NH₃⁸⁺ as a chain of two pairs: a lower bound from the local energy of a Jastrow function, built term by term from a shortlist

Two electrons move around these fixed nuclei, with positions (x, y, z) in bohr:
  1: charge 7 at (0, 0, −0.003)
  2: charge 1 at (0, 0, 0.157)
  3: charge 1 at (0, 0, 0.397)
  4: charge 1 at (0, 0, 0.557)
E is the ground-state energy. In atomic units, without the constant repulsion between the nuclei, H = −∇²/2 + V, where ∇ acts on the coordinates of both electrons, u is the distance between them, and V is 1/u plus the sum over electrons and nuclei of −(charge)/(distance). Write Δ for ∇².
A variational calculation with many Gaussians gives −63.523, a little above E (computed). The task is to prove a lower bound without a basis set.

Terms that are alike share a coefficient, and are written as sums:
  Σ is over all the nuclei
  Σ_A is over nucleus 1
  Σ_B is over nucleus 2
  Σ_C is over nucleus 3
  Σ_D is over nucleus 4
  Σ_K is over the pair (1, 2), 0.16 apart
  Σ_L is over the pair (3, 4), 0.16 apart
  Σ_M is over the pair (2, 3), 0.24 apart
Inside a sum, a is an electron's distance from the first nucleus and b from the second. So |∇a| = 1 and Δa = 2/a, and c = ∇a·∇b is the cosine of the angle between the directions to the two nuclei. Also r² = x² + y² + z². A term for one electron stands for its sum over both.
Terms for both electrons depend on u and, inside a sum, on the electrons' distances a₁ and a₂ from the nucleus, on Hylleraas's coordinates s = a₁ + a₂ and t = a₁ − a₂, and on the scalar product h of their positions measured from it. In those terms p = a₁a₂, and c is instead h/p, the cosine of the angle between the electrons. Then
  |∇s|² = 2, |∇t|² = 2, |∇u|² = 2, |∇h|² = (s² + t²)/2, ∇s·∇t = 0, ∇s·∇u = s(1 − c)/u, ∇s·∇h = sc, ∇t·∇u = t(1 + c)/u, ∇t·∇h = −tc, ∇u·∇h = −u, Δs = 2s/p, Δt = −2t/p, Δu = 4/u, Δh = 0.
They may also use v = z/√(0.03 + r²), with a subscript for the electron.

The local energy of φ = exp(−S) is
  W = Hφ/φ = V + ΔS/2 − |∇S|²/2.
For any state ψ, integration by parts gives ⟨ψ|H − W|ψ⟩ = ∫|∇ψ − ψ∇φ/φ|²/2 ≥ 0, so E ≥ inf W (Barta's inequality). Here S must be finite inside the region. It may have cusps, but no kink across a surface, which would add a delta function to W. W is concave in the coefficients of S, so optimizing them is a convex problem with one constraint for each configuration, and only a few constraints are active. Adding a multiple of f to S changes W at the rate Δf/2 − ∇S·∇f. It can raise the best bound by at most its coefficient times the sum of these rates, weighted by the active constraints' Lagrange multipliers. Limits are for ε → 0⁺. Where W diverges, the constraint is that its leading coefficient is not negative, and the rates are those of that coefficient. The rates use the printed coefficients. Multipliers and optimized values are only computed. The multipliers add up to 1, apart from those where W diverges, and negligible ones are left out. “Proved” means that W ≥ the bound was verified for all configurations by interval arithmetic on boxes, with 1/r as a coordinate far away, and with each pole bounded through its coefficient. In six dimensions that is costly, so only the last S is proved. To keep it affordable, the optimization holds the coefficient of each pole at a nucleus above 0.084, and that of 1/u above 0.15. The proved bound is rounded down, and the gaps and the final percentage come from the printed energies.

Start with S = α Σ_A(a) + β Σ_B(a) + γ Σ_C(a) + δ Σ_D(a), a product of orbitals on all the nuclei. W's poles at the nuclei must not be negative, so α ≥ 7, β ≥ 1, γ ≥ 1 and δ ≥ 1. But far away all the ∇a are parallel, so |∇S|² tends to at least 200, and the best bound is only −100. S needs each cusp only near its own nucleus.

The first new term comes from a scan of logarithms and reciprocals of sums over the nuclei, with constants sized from the charges and the variational calculation. Every candidate in turn is added, with all the coefficients roughly optimized, and one is picked by how much of the gap to the computed E it closes, with a penalty for its length. The other candidates shown are sampled afterwards, favouring those that gain, but leaving out any that beat it or nearly tie.

Round 1. About 180 candidates are tried for a term ηf, including these:
  f = ln(Σ_A(exp(−4a)) + Σ_B(exp(−4a)) + Σ_C(exp(−4a)) + 0.7 Σ_D(exp(−4a))).
  f = ln(Σ_A(exp(−6a)) + Σ_B(exp(−6a)) + Σ_C(exp(−6a)) + 0.7 Σ_D(exp(−6a))).
  f = ln(Σ(exp(−4a))), for which, with m for the sum, ∇m = Σ((−4 exp(−4a))∇a), Δm = Σ((16 − 8/a) exp(−4a)) and Δf = Δm/m − |∇m|²/m².
  f = ln(5 Σ_A(exp(−6a)) + Σ_B(exp(−6a)) + Σ_C(exp(−6a)) + Σ_D(exp(−6a))).
With all the coefficients optimized again:
  f | best η | bound
  ln(Σ_A(exp(−4a)) + Σ_B(exp(−4a)) + Σ_C(exp(−4a)) + 0.7 Σ_D(exp(−4a))) | −0.76 | −66.9
  ln(Σ_A(exp(−6a)) + Σ_B(exp(−6a)) + Σ_C(exp(−6a)) + 0.7 Σ_D(exp(−6a))) | −0.37 | −66.9
  ln(Σ(exp(−4a))) | −0.79 | −67.0
  ln(5 Σ_A(exp(−6a)) + Σ_B(exp(−6a)) + Σ_C(exp(−6a)) + Σ_D(exp(−6a))) | −0.50 | −66.2
Keep ln(5 Σ_A(exp(−6a)) + Σ_B(exp(−6a)) + Σ_C(exp(−6a)) + Σ_D(exp(−6a))), so that S = α Σ_A(a) + β Σ_B(a) + γ Σ_C(a) + δ Σ_D(a) + η ln(5 Σ_A(exp(−6a)) + Σ_B(exp(−6a)) + Σ_C(exp(−6a)) + Σ_D(exp(−6a))).
Refined further, the optimum has η ≈ −0.501, δ ≈ 0.375, γ ≈ −0.108, β ≈ 0.157 and α ≈ 4.36, and before rounding gives inf W ≈ −66.21 (computed), which leaves a gap of 2.7 to the computed E.
At the optimum, the active constraints are:
  (1) electron 1 at (−0.12, 0, 0.09), 0.14 from nucleus 2; electron 2 at (0.34, 0, −0.03), 0.34 from nucleus 1; u ≈ 0.48: multiplier 0.86
  (2) electron 1 at (0, 0, 0.22), 0.063 from nucleus 2; electron 2 at (0, 0, −0.14), 0.14 from nucleus 1; u ≈ 0.36: multiplier 0.09
  (3) electron 1 at (−0.02, 0, −0.07), 0.070 from nucleus 1; electron 2 at (0.52, 0, 0.12), 0.52 from nucleus 2; u ≈ 0.57: multiplier 0.05
  (4) electron 1 at (ε, 0, −0.003), on nucleus 1; electron 2 at (0.72, 0, 0.91), 0.80 from nucleus 4; u ≈ 1.2: εW → α − 5.45η − 7 (to three digits), multiplier 4.2
  (5) electron 1 at (ε, 0, 0.157), on nucleus 2; electron 2 at (0.07, 0, −0.34), 0.34 from nucleus 1; u ≈ 0.50: εW → β − 1.85η − 1 (to three digits), multiplier 0.87

Later terms often gain nothing until others are there, so a larger search, which is not shown, first makes a shortlist. From about 320 simple terms, sized in the same way, it adds many to S, picking each to reduce the mean square of W's shortfall below a goal near the computed E. It then drops the least useful of them until eight are left, and repeats the adding and dropping twice more.
The later rounds go back to the S of round 1, and only decide in what order to add these terms, and when to stop. Each optimizes roughly with every unused one, then fully with the three that look best, and keeps the best of those. Their pairs are tried too, and the best pair is kept instead if it does clearly better and none of the three gains much alone. Only then are the pairs shown, without near-ties. A few other terms are drawn at random for comparison. They are never kept, and are left out if they nearly tie with the best of the three, or beat it.

Round 2. The shortlist has eight candidates for a term ζf, and these look best:
  f = u/(0.5 + u), Δf = 4/(u(0.5 + u)) − 8/(0.5 + u)² + 4u/(0.5 + u)³.
  f = Σ_A(h/(1 + s)), Δf = Σ_A(−2hs/(p(1 + s)²) − 2sc/(1 + s)² + 4h/(1 + s)³).
  f = Σ_K(ab/(0.05 + a + b)), Δf = Σ_K(2a/(b(0.05 + a + b)) + 2b/(a(0.05 + a + b)) + 2c/(0.05 + a + b) − 2a(2 + c)/(0.05 + a + b)² − 2b(2 + c)/(0.05 + a + b)² + 4ab(1 + c)/(0.05 + a + b)³).
Others, for comparison:
  f = Σ_C(√(0.1 + a²)), Δf = Σ_C(3/√(0.1 + a²) − a²/((0.1 + a²)√(0.1 + a²))).
  f = ln(Σ_A(exp(−6a)) + 0.2 Σ_B(exp(−6a)) + Σ_C(exp(−6a)) + Σ_D(exp(−6a))).
  f = ln(Σ_A(exp(−6a)) + 0.1 Σ_B(exp(−6a)) + Σ_C(exp(−6a)) + Σ_D(exp(−6a))).
  f = Σ_L((a − b)³), Δf = Σ_L(−6a²/b + 30a + 6b²/a − 30b − 12ac + 12bc).
With all the coefficients optimized again:
  f | rates at (1), (2), (3), (4), (5) | weighted sum | best ζ | bound
  u/(0.5 + u) | −6.3, −7.2, −4.4, 0, 0 | −6.3 | −0.21 | −65.55
  Σ_A(h/(1 + s)) | 2.2, 2.0, 1.5, 0, 0 | 2.1 | 0.11 | −66.05
  Σ_K(ab/(0.05 + a + b)) | −2.3, 3.7, −0.15, 0.76, 0.76 | 2.2 | 0.20 | −66.03
  Σ_C(√(0.1 + a²)) | 0.30, 1.9, −8.0, 0, 0 | 0.029 | no gain (meaning under about 1% of what is left to gain)
  ln(Σ_A(exp(−6a)) + 0.2 Σ_B(exp(−6a)) + Σ_C(exp(−6a)) + Σ_D(exp(−6a))) | 29.4, −16.5, 4.26, −4.99, −1.32 | 1.9 | 0.039 | −66.16
  ln(Σ_A(exp(−6a)) + 0.1 Σ_B(exp(−6a)) + Σ_C(exp(−6a)) + Σ_D(exp(−6a))) | 31, −16, 2.6, −5.2, −0.74 | 2.9 | 0.039 | −66.15
  Σ_L((a − b)³) | −0.0285, 0.239, 0.00848, 0, 0 | −0.0026 | no gain
Keep u/(0.5 + u), so that S = α Σ_A(a) + β Σ_B(a) + γ Σ_C(a) + δ Σ_D(a) + η ln(5 Σ_A(exp(−6a)) + Σ_B(exp(−6a)) + Σ_C(exp(−6a)) + Σ_D(exp(−6a))) + ζu/(0.5 + u).
Refined further, the optimum has ζ ≈ −0.213, η ≈ −0.469, δ ≈ 0.296, γ ≈ −0.0947, β ≈ 0.215 and α ≈ 4.53, and before rounding gives inf W ≈ −65.55 (computed), which leaves a gap of 2.0.
At the optimum, the active constraints are:
  (1) electron 1 at (0.1, 0, 0.09), 0.12 from nucleus 2; electron 2 at (0.75, 0, 0.19), 0.75 from nucleus 2; u ≈ 0.66: multiplier 0.89
  (2) electron 1 at (0, 0, 0.22), 0.063 from nucleus 2; electron 2 at (1.08, 0, 0.16), 1.1 from nuclei 1, 2 and 3; u ≈ 1.1: multiplier 0.11
  (3) electron 1 at (ε, 0, −0.003), on nucleus 1; electron 2 at (0.31, 0, −0.1), 0.32 from nucleus 1; u ≈ 0.32: εW → α − 5.45η − 7 (to three digits), multiplier 5.9
  (4) electron 1 at (ε, 0, 0.157), on nucleus 2; electron 2 at (0.07, 0, −0.34), 0.34 from nucleus 1; u ≈ 0.50: εW → β − 1.85η − 1 (to three digits), multiplier 0.062
  (5) electron 1 at (0.16, 0, 0.09), 0.17 from nucleus 2; electron 2 at (0.16 − 0.1ε, 0.1ε, 0.09 − ε), 0.17 from nucleus 2; u → 0: εW → 3.96ζ + 0.99 (to three digits), multiplier 0.045

Round 3. The shortlist has seven candidates for a term κf, and these look best:
  f = z/(0.1 + r²), Δf = 8r²z/(0.1 + r²)³ − 10z/(0.1 + r²)².
  f = Σ_A(t²/(0.2 + u)), Δf = Σ_A(4/(0.2 + u) − 4t²/(p(0.2 + u)) − 4t²(2 + c)/(u(0.2 + u)²) + 4t²/(0.2 + u)³).
  f = Σ_K(ab/(0.05 + a + b)).
Others, for comparison:
  f = Σ_B(1/(0.02 + a²)), Δf = Σ_B(8a²/(0.02 + a²)³ − 6/(0.02 + a²)²).
  f = ln(Σ_A(exp(−8a)) + 0.2 Σ_B(exp(−8a)) + Σ_C(exp(−8a)) + Σ_D(exp(−8a))).
  f = Σ_L((a − b)²), Δf = Σ_L(12 − 4a/b − 4b/a − 4c).
  f = Σ_M(ab/(a + b)), Δf = Σ_M(2a/(b(a + b)) + 2b/(a(a + b)) + 2c/(a + b) − 2a(2 + c)/(a + b)² − 2b(2 + c)/(a + b)² + 4ab(1 + c)/(a + b)³).
With all the coefficients optimized again:
  f | rates at (1), (2), (3), (4), (5) | weighted sum | best κ | bound
  z/(0.1 + r²) | −47, −51, 0, 0, 0 | −47 | −0.0093 | −65.33
  Σ_A(t²/(0.2 + u)) | −11, −2.6, −1.2, 0, 0 | −17 | −0.13 | −65.14
  Σ_K(ab/(0.05 + a + b)) | −2.6, 1.1, 0.76, 0.76, 0 | 2.3 | 0.15 | −65.33
  Σ_B(1/(0.02 + a²)) | −550, −2700, 0, 0, 0 | −790 | −0.00031 | −65.43
  ln(Σ_A(exp(−8a)) + 0.2 Σ_B(exp(−8a)) + Σ_C(exp(−8a)) + Σ_D(exp(−8a))) | 47, 26, −7.2, −2.4, 0 | 2.1 | 0.047 | −65.49
  Σ_L((a − b)²) | 0.012, −0.81, 0, 0, 0 | −0.078 | −1.6 | −65.45
  Σ_M(ab/(a + b)) | −0.19, −1.4, 0, 1.0, 0 | −0.26 | no gain
Keep Σ_A(t²/(0.2 + u)), so that S = α Σ_A(a) + β Σ_B(a) + γ Σ_C(a) + δ Σ_D(a) + η ln(5 Σ_A(exp(−6a)) + Σ_B(exp(−6a)) + Σ_C(exp(−6a)) + Σ_D(exp(−6a))) + ζu/(0.5 + u) + κ Σ_A(t²/(0.2 + u)).
Refined further, the optimum has κ ≈ −0.127, ζ ≈ −0.213, η ≈ −0.519, δ ≈ 0.394, γ ≈ −0.133, β ≈ 0.124 and α ≈ 4.26, and before rounding gives inf W ≈ −65.14 (computed), which leaves a gap of 1.6.
At the optimum, the active constraints are:
  (1) electron 1 at (−0.112, 0, 0.105), 0.12 from nucleus 2; electron 2 at (0.853, 0, −0.134), 0.86 from nucleus 1; u ≈ 0.99: multiplier 0.77
  (2) electron 1 at (−0.13, 0, 0.11), 0.14 from nucleus 2; electron 2 at (0.24, 0, 0.05), 0.25 from nucleus 1; u ≈ 0.37: multiplier 0.19
  (3) electron 1 at (0, 0, 0.22), 0.063 from nucleus 2; electron 2 at (0, 0, −0.17), 0.17 from nucleus 1; u ≈ 0.39: multiplier 0.04
  (4) electron 1 at (0.16, 0, 0.09), 0.17 from nucleus 2; electron 2 at (0.16 − 0.1ε, 0.1ε, 0.09 − ε), 0.17 from nucleus 2; u → 0: εW → 3.96ζ + 0.99 (to three digits), multiplier 0.98
  (5) electron 1 at (ε, 0, 0.157), on nucleus 2; electron 2 at (0.07, 0, −0.34), 0.34 from nucleus 1; u ≈ 0.50: εW → β − 1.85η − 1 (to three digits), multiplier 0.75
  (6) electron 1 at (ε², 0, −0.003), on nucleus 1; electron 2 at (0.9ε, 0, −0.003 − 0.4ε), on nucleus 1; u → 0: ε²W → α − 5.45η − 7 (to three digits), multiplier 5.8

Round 4. The shortlist has six candidates for a term νf, and those that look best include these:
  f = Σ_K(ab/(0.05 + a + b)).
  f = Σ_A(h/(1 + s)).
Others, for comparison:
  f = Σ(1/((0.02 + a₁²)(0.02 + a₂²))).
  f = Σ_C(a²/(0.2 + a)), Δf = Σ_C(6/(0.2 + a) − 6a/(0.2 + a)² + 2a²/(0.2 + a)³).
  f = Σ_B(h/(1 + s)³), Δf = Σ_B(−6hs/(p(1 + s)⁴) − 6sc/(1 + s)⁴ + 24h/(1 + s)⁵).
One more from the shortlist is left out, because its weighted sum of rates is unreliable.
With all the coefficients optimized again:
  f | rates at (1), (2), (3), (4), (5), (6) | weighted sum | best ν | bound
  Σ_K(ab/(0.05 + a + b)) | −2.8, −1.4, 3.3, 0, 0.76, 0.76 | 2.7 | 0.28 | −64.61
  Σ_A(h/(1 + s)) | 3.1, 1.5, 2.0, 0, 0, 0 | 2.8 | 0.12 | −64.93
  Σ(1/((0.02 + a₁²)(0.02 + a₂²))) | 1700, 31000, 13000, 0, 0, 0 | 7700 | no gain
  Σ_C(a²/(0.2 + a)) | −1.5, 3.0, 3.6, 0, 0, 0 | −0.44 | −0.85 | −64.95
  Σ_B(h/(1 + s)³) | 0.88, 1.2, 1.3, 0, 0, 0 | 0.96 | 0.21 | −64.99
Keep Σ_K(ab/(0.05 + a + b)), so that S = α Σ_A(a) + β Σ_B(a) + γ Σ_C(a) + δ Σ_D(a) + η ln(5 Σ_A(exp(−6a)) + Σ_B(exp(−6a)) + Σ_C(exp(−6a)) + Σ_D(exp(−6a))) + ζu/(0.5 + u) + κ Σ_A(t²/(0.2 + u)) + ν Σ_K(ab/(0.05 + a + b)).
Refined further, the optimum has ν ≈ 0.278, κ ≈ −0.102, ζ ≈ −0.213, η ≈ −0.409, δ ≈ 0.138, γ ≈ 0.145, β ≈ 0.145 and α ≈ 4.64, and before rounding gives inf W ≈ −64.62 (computed), which leaves a gap of 1.1.
At the optimum, the active constraints with the largest multipliers, apart from those where W diverges, are:
  (1) electron 1 at (−0.021, 0, −0.105), 0.10 from nucleus 1; electron 2 at (0.202, 0, 0.181), 0.20 from nucleus 2; u ≈ 0.36: multiplier 0.682
  (2) electron 1 at (−0.064, 0, 0.085), 0.096 from nucleus 2; electron 2 at (0.345, 0, 0.155), 0.35 from nucleus 2; u ≈ 0.41: multiplier 0.24
  (3) electron 1 at (0, 0, 0.22), 0.063 from nucleus 2; electron 2 at (0, 0, 0.07), 0.073 from nucleus 1; u ≈ 0.15: multiplier 0.06
  (4) electron 1 at (−0.02, 0, −0.11), 0.11 from nucleus 1; electron 2 at (0.15, 0, 0.17), 0.15 from nucleus 2; u ≈ 0.33: multiplier 0.01

Round 5. The shortlist has five candidates for a term τf, and these look best:
  f = Σ_A(t⁴/(0.3 + s)⁴), Δf = Σ_A(24t²/(0.3 + s)⁴ − 8t⁴/(p(0.3 + s)⁴) − 8st⁴/(p(0.3 + s)⁵) + 40t⁴/(0.3 + s)⁶).
  f = Σ_A(h/(1 + s)).
  f = z/(0.1 + r²).
Others, for comparison:
  f = Σ(1/((0.02 + a₁²)(0.02 + a₂²))).
  f = Σ_K(ab/(0.2 + a + b)), Δf = Σ_K(2a/(b(0.2 + a + b)) + 2b/(a(0.2 + a + b)) + 2c/(0.2 + a + b) − 2a(2 + c)/(0.2 + a + b)² − 2b(2 + c)/(0.2 + a + b)² + 4ab(1 + c)/(0.2 + a + b)³).
  f = Σ_A(1/(0.01 + a²)), Δf = Σ_A(8a²/(0.01 + a²)³ − 6/(0.01 + a²)²).
With all the coefficients optimized again:
  f | best τ | bound
  Σ_A(t⁴/(0.3 + s)⁴) | 0.071 | −64.53
  Σ_A(h/(1 + s)) | 0.14 | −64.52
  z/(0.1 + r²) | 0.0086 | −64.49
  Σ(1/((0.02 + a₁²)(0.02 + a₂²))) | no gain
  Σ_K(ab/(0.2 + a + b)) | 0.26 | −64.59
  Σ_A(1/(0.01 + a²)) | 0.000084 | −64.52
Keep z/(0.1 + r²), so that S = α Σ_A(a) + β Σ_B(a) + γ Σ_C(a) + δ Σ_D(a) + η ln(5 Σ_A(exp(−6a)) + Σ_B(exp(−6a)) + Σ_C(exp(−6a)) + Σ_D(exp(−6a))) + ζu/(0.5 + u) + κ Σ_A(t²/(0.2 + u)) + ν Σ_K(ab/(0.05 + a + b)) + τz/(0.1 + r²).
Refined further, the optimum has τ ≈ 0.00878, ν ≈ 0.456, κ ≈ −0.138, ζ ≈ −0.212, η ≈ −0.341, δ ≈ 0.21, γ ≈ 0.113, β ≈ 0.218 and α ≈ 4.88, and before rounding gives inf W ≈ −64.49 (computed), which leaves a gap of 0.97.

Round 6. The shortlist has four candidates for a term ξf, and these look best:
  f = ln(Σ_A(exp(−8a)) + 30 Σ_B(exp(−8a)) + Σ_C(exp(−8a)) + Σ_D(exp(−8a))).
  f = Σ_A(t⁴/(0.3 + s)⁴).
  f = Σ_A(h/(1 + s)).
Others, for comparison:
  f = ln(Σ_A(exp(−15a)) + Σ_B(exp(−15a)) + Σ_C(exp(−15a)) + 30 Σ_D(exp(−15a))).
  f = Σ_B(t²/(0.5 + u)²), Δf = Σ_B(4/(0.5 + u)² − 4t²/(p(0.5 + u)²) − 8t²(2 + c)/(u(0.5 + u)³) + 12t²/(0.5 + u)⁴).
  f = ln(0.1 Σ_A(exp(−6a)) + Σ_B(exp(−6a)) + Σ_C(exp(−6a)) + Σ_D(exp(−6a))).
With all the coefficients optimized again:
  f | best ξ | bound
  ln(Σ_A(exp(−8a)) + 30 Σ_B(exp(−8a)) + Σ_C(exp(−8a)) + Σ_D(exp(−8a))) | −0.045 | −64.45
  Σ_A(t⁴/(0.3 + s)⁴) | 0.042 | −64.46
  Σ_A(h/(1 + s)) | 0.12 | −64.29
  ln(Σ_A(exp(−15a)) + Σ_B(exp(−15a)) + Σ_C(exp(−15a)) + 30 Σ_D(exp(−15a))) | 0.0049 | −64.45
  Σ_B(t²/(0.5 + u)²) | no gain
  ln(0.1 Σ_A(exp(−6a)) + Σ_B(exp(−6a)) + Σ_C(exp(−6a)) + Σ_D(exp(−6a))) | no gain
Keep Σ_A(h/(1 + s)), so that S = α Σ_A(a) + β Σ_B(a) + γ Σ_C(a) + δ Σ_D(a) + η ln(5 Σ_A(exp(−6a)) + Σ_B(exp(−6a)) + Σ_C(exp(−6a)) + Σ_D(exp(−6a))) + ζu/(0.5 + u) + κ Σ_A(t²/(0.2 + u)) + ν Σ_K(ab/(0.05 + a + b)) + τz/(0.1 + r²) + ξ Σ_A(h/(1 + s)).
Refined further, the optimum has ξ ≈ 0.117, τ ≈ 0.00893, ν ≈ 0.424, κ ≈ −0.144, ζ ≈ −0.212, η ≈ −0.341, δ ≈ 0.214, γ ≈ 0.139, β ≈ 0.206 and α ≈ 4.9, and before rounding gives inf W ≈ −64.3 (computed), which leaves a gap of 0.78.

Round 7. The shortlist has three candidates for a term θf:
  f = Σ_A(t²/(0.3 + s)²), Δf = Σ_A(4/(0.3 + s)² − 4t²/(p(0.3 + s)²) − 4st²/(p(0.3 + s)³) + 12t²/(0.3 + s)⁴).
  f = ln(Σ_A(exp(−8a)) + 30 Σ_B(exp(−8a)) + Σ_C(exp(−8a)) + Σ_D(exp(−8a))).
  f = Σ_A(t⁴/(0.3 + s)⁴).
Others, for comparison:
  f = (v₁ − v₂)².
  f = ln(0.1 Σ_A(exp(−6a)) + Σ_B(exp(−6a)) + Σ_C(exp(−6a)) + Σ_D(exp(−6a))).
  f = Σ_A(t²/(0.3 + s)³), Δf = Σ_A(4/(0.3 + s)³ − 4t²/(p(0.3 + s)³) − 6st²/(p(0.3 + s)⁴) + 24t²/(0.3 + s)⁵).
With all the coefficients optimized again:
  f | best θ | bound
  Σ_A(t²/(0.3 + s)²) | 0.10 | −64.14
  ln(Σ_A(exp(−8a)) + 30 Σ_B(exp(−8a)) + Σ_C(exp(−8a)) + Σ_D(exp(−8a))) | −0.041 | −64.26
  Σ_A(t⁴/(0.3 + s)⁴) | 0.084 | −64.21
  (v₁ − v₂)² | −0.0012 | −64.27
  ln(0.1 Σ_A(exp(−6a)) + Σ_B(exp(−6a)) + Σ_C(exp(−6a)) + Σ_D(exp(−6a))) | no gain
  Σ_A(t²/(0.3 + s)³) | 0.027 | −64.20
Keep Σ_A(t²/(0.3 + s)²), so that S = α Σ_A(a) + β Σ_B(a) + γ Σ_C(a) + δ Σ_D(a) + η ln(5 Σ_A(exp(−6a)) + Σ_B(exp(−6a)) + Σ_C(exp(−6a)) + Σ_D(exp(−6a))) + ζu/(0.5 + u) + κ Σ_A(t²/(0.2 + u)) + ν Σ_K(ab/(0.05 + a + b)) + τz/(0.1 + r²) + ξ Σ_A(h/(1 + s)) + θ Σ_A(t²/(0.3 + s)²).
Refined further, the optimum has θ ≈ 0.103, ξ ≈ 0.228, τ ≈ 0.0105, ν ≈ 0.458, κ ≈ −0.242, ζ ≈ −0.212, η ≈ −0.32, δ ≈ 0.195, γ ≈ 0.178, β ≈ 0.215 and α ≈ 4.99, and before rounding gives inf W ≈ −64.14 (computed), which leaves a gap of 0.62.

Round 8. The shortlist has two candidates for a term ωf:
  f = ln(Σ_A(exp(−8a)) + 30 Σ_B(exp(−8a)) + Σ_C(exp(−8a)) + Σ_D(exp(−8a))).
  f = Σ_A(t⁴/(0.3 + s)⁴).
Others, for comparison:
  f = ln(1.5 Σ_A(exp(−15a)) + Σ_B(exp(−15a)) + Σ_C(exp(−15a)) + Σ_D(exp(−15a))).
  f = ln(Σ_A(exp(−8a)) + Σ_B(exp(−8a)) + 30 Σ_C(exp(−8a)) + Σ_D(exp(−8a))).
  f = ln(Σ_A(exp(−8a)) + Σ_B(exp(−8a)) + 0.03 Σ_C(exp(−8a)) + Σ_D(exp(−8a))).
With all the coefficients optimized again:
  f | best ω | bound
  ln(Σ_A(exp(−8a)) + 30 Σ_B(exp(−8a)) + Σ_C(exp(−8a)) + Σ_D(exp(−8a))) | −0.063 | −64.07
  Σ_A(t⁴/(0.3 + s)⁴) | 0.049 | −64.11
  ln(1.5 Σ_A(exp(−15a)) + Σ_B(exp(−15a)) + Σ_C(exp(−15a)) + Σ_D(exp(−15a))) | 0.0060 | −64.12
  ln(Σ_A(exp(−8a)) + Σ_B(exp(−8a)) + 30 Σ_C(exp(−8a)) + Σ_D(exp(−8a))) | −0.0099 | −64.11
  ln(Σ_A(exp(−8a)) + Σ_B(exp(−8a)) + 0.03 Σ_C(exp(−8a)) + Σ_D(exp(−8a))) | −0.013 | −64.12
Keep ln(Σ_A(exp(−8a)) + 30 Σ_B(exp(−8a)) + Σ_C(exp(−8a)) + Σ_D(exp(−8a))), so that S = α Σ_A(a) + β Σ_B(a) + γ Σ_C(a) + δ Σ_D(a) + η ln(5 Σ_A(exp(−6a)) + Σ_B(exp(−6a)) + Σ_C(exp(−6a)) + Σ_D(exp(−6a))) + ζu/(0.5 + u) + κ Σ_A(t²/(0.2 + u)) + ν Σ_K(ab/(0.05 + a + b)) + τz/(0.1 + r²) + ξ Σ_A(h/(1 + s)) + θ Σ_A(t²/(0.3 + s)²) + ω ln(Σ_A(exp(−8a)) + 30 Σ_B(exp(−8a)) + Σ_C(exp(−8a)) + Σ_D(exp(−8a))).
Refined further, the optimum has ω ≈ −0.0614, θ ≈ 0.106, ξ ≈ 0.236, τ ≈ 0.0121, ν ≈ 0.49, κ ≈ −0.259, ζ ≈ −0.212, η ≈ −0.276, δ ≈ 0.168, γ ≈ 0.243, β ≈ −0.225 and α ≈ 5.16, and before rounding gives inf W ≈ −64.07 (computed), which leaves a gap of 0.55.
The search went on, but no later round gained much, so the rest of the shortlist is left unused.

With the coefficients rounded one at a time, optimizing the rest again, and with room left for the interval arithmetic,
  S = 5.165 Σ_A(a) − 0.213 Σ_B(a) + 0.25 Σ_C(a) + 0.16 Σ_D(a) − 0.273 ln(5 Σ_A(exp(−6a)) + Σ_B(exp(−6a)) + Σ_C(exp(−6a)) + Σ_D(exp(−6a))) − 0.21u/(0.5 + u) − 0.266 Σ_A(t²/(0.2 + u)) + 0.5 Σ_K(ab/(0.05 + a + b)) + 0.012z/(0.1 + r²) + 0.23 Σ_A(h/(1 + s)) + 0.11 Σ_A(t²/(0.3 + s)²) − 0.06 ln(Σ_A(exp(−8a)) + 30 Σ_B(exp(−8a)) + Σ_C(exp(−8a)) + Σ_D(exp(−8a)))
is proved to give E ≥ −64.18. Less room was tried first, but a trial run of the proof failed or looked too costly. Without the electrons' repulsion the energy would be −67.98 (computed), so the bound recovers about 85% of what the repulsion adds.